Bose–Hubbard model on the diamond chain at filling 2

Each site of the infinite diamond chain (each hub A is linked to the next through two B sites, which share a rung) holds any number of bosons, n = b†b. An A site (1/3 of all) has 4 side bonds, and a B site has 2 side bonds and 1 rung bond.
H = −Σ_side K_ij − 2 Σ_rung K_ij + Σ u_i, with K_ij = b_i†b_j + h.c. and u = 8n(n − 1), to which B sites add −3n.
Bound e, the lowest energy per site at mean density ⟨n⟩ = 2.

Bounds and percentage ranges are rounded outwards (lower ends down, upper ends up). Gaps and other percentages come from the printed numbers.

Anderson's bound writes H as a sum of overlapping cluster Hamiltonians h, each at least its lowest level. A chemical potential handles the density: replacing u by v = u − 16n shifts e by −32. Each h conserves N = Σ n, so small N can be diagonalized (levels at or near the minimum are rounded down, to certified floors). For the tail of large N, h is bounded by a sum of one-site floors, since ±K_ij ≤ n_i + n_j.
A side bond, from A to B, has h = −K₁₂ + ¼v₁ + ¼v₂. On |0, 4⟩, |1, 3⟩, |2, 2⟩, |3, 1⟩, |4, 0⟩ it is [5, −2, 0, 0, 0; −2, −25/4, −√6, 0, 0; 0, −√6, −19/2, −√6, 0; 0, 0, −√6, −19/4, −2; 0, 0, 0, −2, 8]. For N = 0…4 the lowest levels are 0, −5.443, −9.596, −11.46, −11.5834. For whole n the floor is 2n² − 7n ≥ 3n − 12 on A and 2n² − 7.75n ≥ 3n − 14.25 on B, so h ≥ 3N − 26.25, which is at least −11.25 from N = 5 on.
A rung bond has h = −2K₁₂ + ½(v₁ + v₂). On |2, 2⟩, |3, 1⟩, |4, 0⟩ (symmetrized) it is [−22, −4√3, 0; −4√3, −14, −4; 0, −4, 10]. For N = 0…4 the lowest levels are 0, −11.5, −20.657, −25.083, −26.1131. For whole n the floor is 4n² − 15.5n ≥ 5n − 25.5 on each end, so h ≥ 5N − 51, which is at least −26 from N = 5 on.
So e ≥ 32 + 4/3 × (−11.5834) + 1/3 × (−26.1131) ≥ 7.851.

For the star of bonds around an A site, let h be 0.69u − 14.38n at the centre, plus the mean of 0.42u − 8.52n − 2.12K over its 4 side neighbours. For N = 0…15 the lowest levels are 0, −14.473, −18.894, −22.032, −24.832, −27.34, −29.495, −31.061, −32.232, −33.053, −33.4913, −33.451, −33, −32.172, −30.952, −29.296. For whole n the floor is 5.52n² − 22.02n ≥ 2.1n − 26.16 on the centre and 0.84n² − 3.815n ≥ 2.1n − 10.22 on each of 4 tips, so h ≥ 2.1N − 67.04, which is at least −33.44 from N = 16 on.
For the star of bonds around a B site, let h be 0.58u − 11.35n at the centre, plus the mean of 0.155u − 2.44n − 0.94K over its 2 side neighbours, plus 0.21u − 3.65n − K for its rung neighbour. For N = 0…11 the lowest levels are 0, −13.238, −18.77, −22.703, −24.611, −26.085, −27.142, −27.5835, −27.578, −27.015, −25.967, −24.436. For whole n the floor is 4.64n² − 19.67n ≥ 2.1n − 24.98 on the centre, 0.62n² − 2.31n ≥ 2.1n − 7.72 on each of 2 tips and 1.68n² − 6.96n ≥ 2.1n − 12.06 on one tip, so h ≥ 2.1N − 52.48, which is at least −27.28 from N = 12 on.
The stars add up to H with u replaced by u − 19.26n, so e ≥ 38.52 + 1/3 × (−33.4913) + 2/3 × (−27.5835) ≥ 8.967.

Trial states bound e from above. The best Gutzwiller product of one-site states that was found has probabilities P(0), P(1), … ≈ 0.005, 0.238, 0.628, 0.124, 0.005, <0.001, … with |⟨b⟩| = 1.11 on A, and 0.002, 0.147, 0.651, 0.190, 0.010, <0.001, … with |⟨b⟩| = 1.15 on B. From its unrounded amplitudes, on-site energy 15.0144 and hopping −5.1986 give e ≤ 9.816. Products of clusters of 2 and 1 sites, holding all the rung bonds, give 9.647. Matrix-product states of bond dimension 2, 4, 8 and 12 give 9.425, 9.303, 9.284 and 9.282.

In the table, a cluster's bonds first have equal weights within a class, each with its share of its ends. Then each u, n and bond gets its own weight. The chemical potential is optimized for every entry. Sectors up to the listed N (lower for a row's smaller clusters) are certified one by one, on symmetric states, which hold the lowest level by Perron–Frobenius. A double star is a bond and every bond that touches it. A star's rim is the bonds among its tips. 'With all neighbours' adds every adjacent site, and all bonds among them. Gaps from the reweighted bounds to 9.282 are relative to T = 5.39, the size of the hopping energy in the matrix-product state.
clusters | sites | N ≤ | states in the largest sector | e ≥ (equal) | e ≥ (reweighted) | gap | seconds
bonds | 2, 2 | 24 | 25 | 7.851 | 7.886 | 26% | 0.3
triangles | 3 | 9 | 30 | 8.572 | 8.572 | 13% | 0.09
two triangles on one bond | 4 | 12 | 140 | 8.923 | 8.923 | 6.7% | 0.2
stars | 5, 4 | 18 | 515 | 8.897 | 8.973 | 5.7% | 2
stars with their rims | 5, 4 | 14 | 490 | 8.923 | 9.014 | 5.0% | 0.9
double stars | 6, 4 | 21 | 36322 | 8.986 | 9.103 | 3.3% | 32
triangles with all neighbours | 6 | 21 | 20020 | 9.037 | 9.109 | 3.2% | 14
bonds with all neighbours | 6, 4 | 21 | 20020 | 8.984 | 9.108 | 3.2% | 13

Once averaged over the lattice's symmetries, a state has the same ⟨n⟩, ⟨u⟩ and ⟨K⟩ throughout each class, and reweighting exploits that. The optimum of the equally weighted triangles with all neighbours has these uncertified averages:
part | averages | its best share of the class's u or K
α: 1 A site of degree 4 | ⟨n⟩ = 1.89, ⟨u⟩ = 16.25 | 0.98
β: 2 B sites of degree 3 | ⟨n⟩ = 2.06, ⟨u⟩ = 13.88 | 0.72
γ: 2 B sites of degree 2 | ⟨n⟩ = 2.05, ⟨u⟩ = 13.48 | 0.28
δ: 1 A site of degree 2 | ⟨n⟩ = 1.90, ⟨u⟩ = 16.14 | 0.02
2 side bonds α–β | ⟨K⟩ = 2.54 | 0.50
2 side bonds α–γ | ⟨K⟩ = 2.62 | 0.37
1 rung bond β–β | ⟨K⟩ = 2.94 | 0.76
2 side bonds β–δ | ⟨K⟩ = 2.77 | 0.13
1 rung bond γ–γ | ⟨K⟩ = 3.02 | 0.24
After reweighting, ⟨u⟩ = 16.21 on A sites, ⟨u⟩ = 13.82 on B sites, ⟨K⟩ = 2.64 on side bonds and ⟨K⟩ = 2.99 on rung bonds. Leaving the weights of n, of u or of the bonds unoptimized gives 9.052, 9.046 or 9.043. With all weights free, also making equivalent sites agree on every P(n) up to n = 5 adds nothing visible. At the reweighted optimum (9.109) the 6-site cluster has N = 12. Thus 9.109 ≤ e ≤ 9.282, and the Gutzwiller bound is too high by 9.9% to 14% of T.

With the hopping scaled by s, using reweighted stars with their rims:
s | e ≥ | Gutzwiller e ≤ | its largest |⟨b⟩|
1/4 | 11.848 | 12.000 | 0
1/2 | 11.295 | 11.868 | 0.74
3/4 | 10.304 | 11.015 | 1.04
5/4 | 7.555 | 8.446 | 1.21
3/2 | 5.993 | 6.970 | 1.25
2 | 2.680 | 3.814 | 1.29
As e is concave in s, the true hopping energy at s = 1 is at least (5.993 − 9.282)/0.5 = −6.578 and at most (9.282 − 10.304)/0.25 = −4.088.